Order of two Bloch levels at X in a face-centred cubic lattice with space group Fd3̄m

A particle in the infinite continuum has H = −∇² + V, with

V = 1.5 C₁ + 0.2 C₂ − 0.2 C₃
C₁ = sin(x + y) sin z + cos(x − y) cos z
C₂ = cos(2x + 2y) − cos(2x − 2y) + cyclic
C₃ = cos(3x + y + z) + cos(3x + y − z) + cos(3x − y + z) − cos(3x − y − z) + cyclic

Lengths are in units of a/2π and energies of (2πħ/a)²/2m, for a cube of side a. Reciprocal vectors G = (h, j, l) have integer entries that are all even or all odd, and |G|² = h² + j² + l².

At Bloch vector k = (1, 0, 0), sector A is even under (x, y, z) → (x, z, y), and odd under (x, −z + π/2, −y + π/2) and (−x, y + π/2, z + π/2). Sector B is even under (x, z, y) and (−x + π/2, −y + π/2, z). Bound their lowest levels, E_A and E_B, and Δ = E_B − E_A. “+ cyclic” adds the two images, under x → y → z → x, of all the terms before it in its sum.

Bounds are rounded outwards (lower ones down, upper ones up), and each term in a sum's upper bound is rounded up. Percentages, and bounds on Δ for this V, come from the printed numbers.

Term by term V ≥ −(1.5×2 + 0.2×6 + 0.2×12) = −6.6, and subdividing the cell proves V ≥ v = −5.02.

Sector A has symmetrized waves of kinetic energy 2, 5, 6, …, of which ten are needed.

function | kinetic energy t | mean square
f₁ = cos(y + z) | 2 | 1/2
f₂ = cos x cos 2y + cos x cos 2z | 5 | 1/2
f₃ = sin x sin(2y + 2z) | 9 | 1/4
f₄ = cos(3y − z) + cos(y − 3z) | 10 | 1
f₅ = cos 3x cos 2y + cos 3x cos 2z | 13 | 1/2
f₆ = sin 2x sin(3y + z) + sin 2x sin(y + 3z) | 14 | 1/2
f₇ = sin 3x sin(2y + 2z) | 17 | 1/4
f₈ = sin x sin 4y + sin x sin 4z | 17 | 1/2
f₉ = cos(3y + 3z) | 18 | 1/2
f₁₀ = cos x cos(4y + 2z) + cos x cos(2y + 4z) | 21 | 1/2

C₁f₁ = (1/2) f₂ + (1/2) f₃
C₂f₁ = (1/2) f₁ − (1/2) f₄ − f₆ + (1/2) f₉
C₃f₁ = f₂ + f₅ − f₇ − f₈ + f₁₀
Vf₁ = 0.1 f₁ + 0.55 f₂ + 0.75 f₃ − 0.1 f₄ − 0.2 f₅ − 0.2 f₆ + 0.2 f₇ + 0.2 f₈ + 0.1 f₉ − 0.2 f₁₀

So f₁ has energy θ = 2 + 0.1 = 2.1, and squared couplings (after normalization) w₂ = 0.55² = 0.3025, w₃ = 0.75²/2 = 0.28125, w₄ = 0.1²×2 = 0.02, w₅ = 0.2² = 0.04, w₆ = 0.2² = 0.04, w₇ = 0.2²/2 = 0.02, w₈ = 0.2² = 0.04, w₉ = 0.1² = 0.01 and w₁₀ = 0.2² = 0.04. W = V − v is nonnegative with mean 5.12 in f₁, so Cauchy–Schwarz gives W ≥ |Wf₁⟩⟨Wf₁|/⟨f₁, Wf₁⟩ (Aronszajn). This rank-one term lifts the lowest level of −∇² + v from −3.02 to at least E, for any E between that and the next level, −0.02, at which Σ w/(t + v − E) ≤ 5.12²/(E + 3.02) − 5.12. At E = −0.11 the left side is 0.3025/0.09 + 0.28125/4.09 + 0.02/5.09 + 0.04/8.09 + 0.04/9.09 + 0.06/12.09 + 0.01/13.09 + 0.04/16.09 ≤ 3.362 + 0.069 + 0.004 + 0.005 + 0.005 + 0.005 + 0.001 + 0.003 = 3.454 and the right is at least 3.888, so E_A ≥ −0.11. V averages 0 in f₂, so f₁ + u f₂ has energy (2.1 + 1.1 u + 5 u²)/(1 + u²), and u = −0.18 gives E_A ≤ 2.00.

Sector B starts at t = 1, 2, 5, …, of which 13 are needed.

function | t | mean square
g₁ = cos x + sin x | 1 | 1
g₂ = sin(y + z) + cos(y − z) | 2 | 1
g₃ = cos x sin 2y + sin x sin 2y + cos x sin 2z + sin x sin 2z | 5 | 1
g₄ = sin 2x sin(y + z) + sin 2x cos(y − z) | 6 | 1/2
g₅ = cos 2x sin(y + z) − cos 2x cos(y − z) | 6 | 1/2
g₆ = cos x cos(2y + 2z) − sin x cos(2y − 2z) | 9 | 1/2
g₇ = sin x cos(2y + 2z) − cos x cos(2y − 2z) | 9 | 1/2
g₈ = cos(3y + z) − sin(3y − z) + cos(y + 3z) + sin(y − 3z) | 10 | 2
g₉ = cos 3x sin 2y − sin 3x sin 2y + cos 3x sin 2z − sin 3x sin 2z | 13 | 1
g₁₀ = [cos(3y + z) + sin(3y − z) + cos(y + 3z) − sin(y − 3z)] cos 2x | 14 | 1
g₁₁ = [cos(3y + z) − sin(3y − z) + cos(y + 3z) + sin(y − 3z)] sin 2x | 14 | 1
g₁₂ = sin 4x sin(y + z) − sin 4x cos(y − z) | 18 | 1/2
g₁₃ = cos 4x sin(y + z) + cos 4x cos(y − z) | 18 | 1/2

C₁g₁ = (1/2) g₂ + (1/2) g₄ − (1/2) g₅
C₂g₁ = −g₃ + g₆ + g₇ + g₉
C₃g₁ = −g₄ − g₅ + g₈ + g₁₀ + g₁₁ − g₁₂ + g₁₃
Vg₁ = 0.75 g₂ − 0.2 g₃ + 0.95 g₄ − 0.55 g₅ + 0.2 g₆ + 0.2 g₇ − 0.2 g₈ + 0.2 g₉ − 0.2 g₁₀ − 0.2 g₁₁ + 0.2 g₁₂ − 0.2 g₁₃

Here θ = 1, and w₂ = 0.75² = 0.5625, w₃ = 0.2² = 0.04, w₄ = 0.95²/2 = 0.45125, w₅ = 0.55²/2 = 0.15125, w₆ = 0.2²/2 = 0.02, w₇ = 0.2²/2 = 0.02, w₈ = 0.2²×2 = 0.08, w₉ = 0.2² = 0.04, w₁₀ = 0.2² = 0.04, w₁₁ = 0.2² = 0.04, w₁₂ = 0.2²/2 = 0.02 and w₁₃ = 0.2²/2 = 0.02. Now W has mean 5.02, and E = −3.05 lies between −4.02 and −3.02. The sum is 0.5625/0.03 + 0.04/3.03 + 0.6025/4.03 + 0.04/7.03 + 0.08/8.03 + 0.04/11.03 + 0.08/12.03 + 0.04/16.03 ≤ 18.750 + 0.014 + 0.150 + 0.006 + 0.010 + 0.004 + 0.007 + 0.003 = 18.944, against 5.02²/0.97 − 5.02 ≥ 20.959, so E_B ≥ −3.05. V averages −0.1 in g₂, so g₁ + u g₂ has energy (1 + 1.5 u + 1.9 u²)/(1 + u²), and u = −0.57 gives E_B ≤ 0.58.

So far −5.05 ≤ Δ ≤ 0.69, which leaves the order open. Now let P project on a sector's n functions of least kinetic energy, listed above or not. Ritz's upper bound ignores the rest. Schur's lower bound keeps the couplings to them, but lowers V to −5.02 among them. Aronszajn's lowers W = V + 5.02 ≥ 0 to WP(PWP)⁻¹PW, and also bounds the second level, which Temple's inequality needs.

sector | n | Ritz (upper) | Schur | Aronszajn | Temple | (upper − best lower)/splitting | time
A | 1 | 2.10 | −0.16 | −0.11 | no bound | 130% | 4 ms
A | 3 | 2.00 | 1.81 | 1.82 | 1.71 | 11% | 4 ms
A | 8 | 1.935 | 1.916 | 1.917 | 1.866 | 1.1% | 5 ms
A | 19 | 1.92181 | 1.92157 | 1.92157 | 1.91986 | 0.014% | 5 ms
A | 43 | 1.9216040 | 1.9216004 | 1.9216004 | 1.9215527 | 0.00021% | 9 ms
B | 1 | 1.00 | −3.17 | −3.05 | no bound | 238% | 5 ms
B | 3 | 0.48 | −0.30 | −0.18 | −3.11 | 39% | 4 ms
B | 8 | 0.30 | 0.17 | 0.19 | −0.15 | 6.5% | 4 ms
B | 18 | 0.2238 | 0.2198 | 0.2200 | 0.1859 | 0.22% | 4 ms
B | 40 | 0.220618 | 0.220564 | 0.220565 | 0.219593 | 0.0031% | 9 ms
B | 88 | 0.22056942 | 0.22056933 | 0.22056933 | 0.22056673 | 5.3×10⁻⁶% | 21 ms

Hence −1.70103467 ≤ Δ ≤ −1.70103098, and B is lower. Among all the levels at this k (uncertified), E_A is shared by bands 3 and 4 and E_B is shared by bands 1 and 2.

First-order perturbation theory gives Δ = −1.1. Second order gives 2.1 − 0.3025/3 − 0.28125/7 − 0.02/8 − 0.04/11 − 0.04/12 − 0.06/15 − 0.01/16 − 0.04/19 ≈ 1.9428 for A, which is provably too high, by about 1.2% of |Δ|. For B it gives 1 − 0.5625/1 − 0.04/4 − 0.6025/5 − 0.04/8 − 0.08/9 − 0.04/12 − 0.08/13 − 0.04/17 ≈ 0.2813, which is provably too high, by about 3.6% of |Δ|.

By Hellmann–Feynman, ⟨C⟩ is a level's slope in that term's amplitude. Every term has mean 0 in g₁. The means in the converged states are uncertified, and the last column is proved.

term | mean in f₁ | in state A | in state B | Δ without the term
C₁ | 0 | −0.26 | −0.72 | [−1.13, −1.12]
C₂ | 1/2 | 0.31 | −1.12 | [−1.45, −1.44]
C₃ | 0 | −0.23 | 0.94 | [−1.50, −1.49]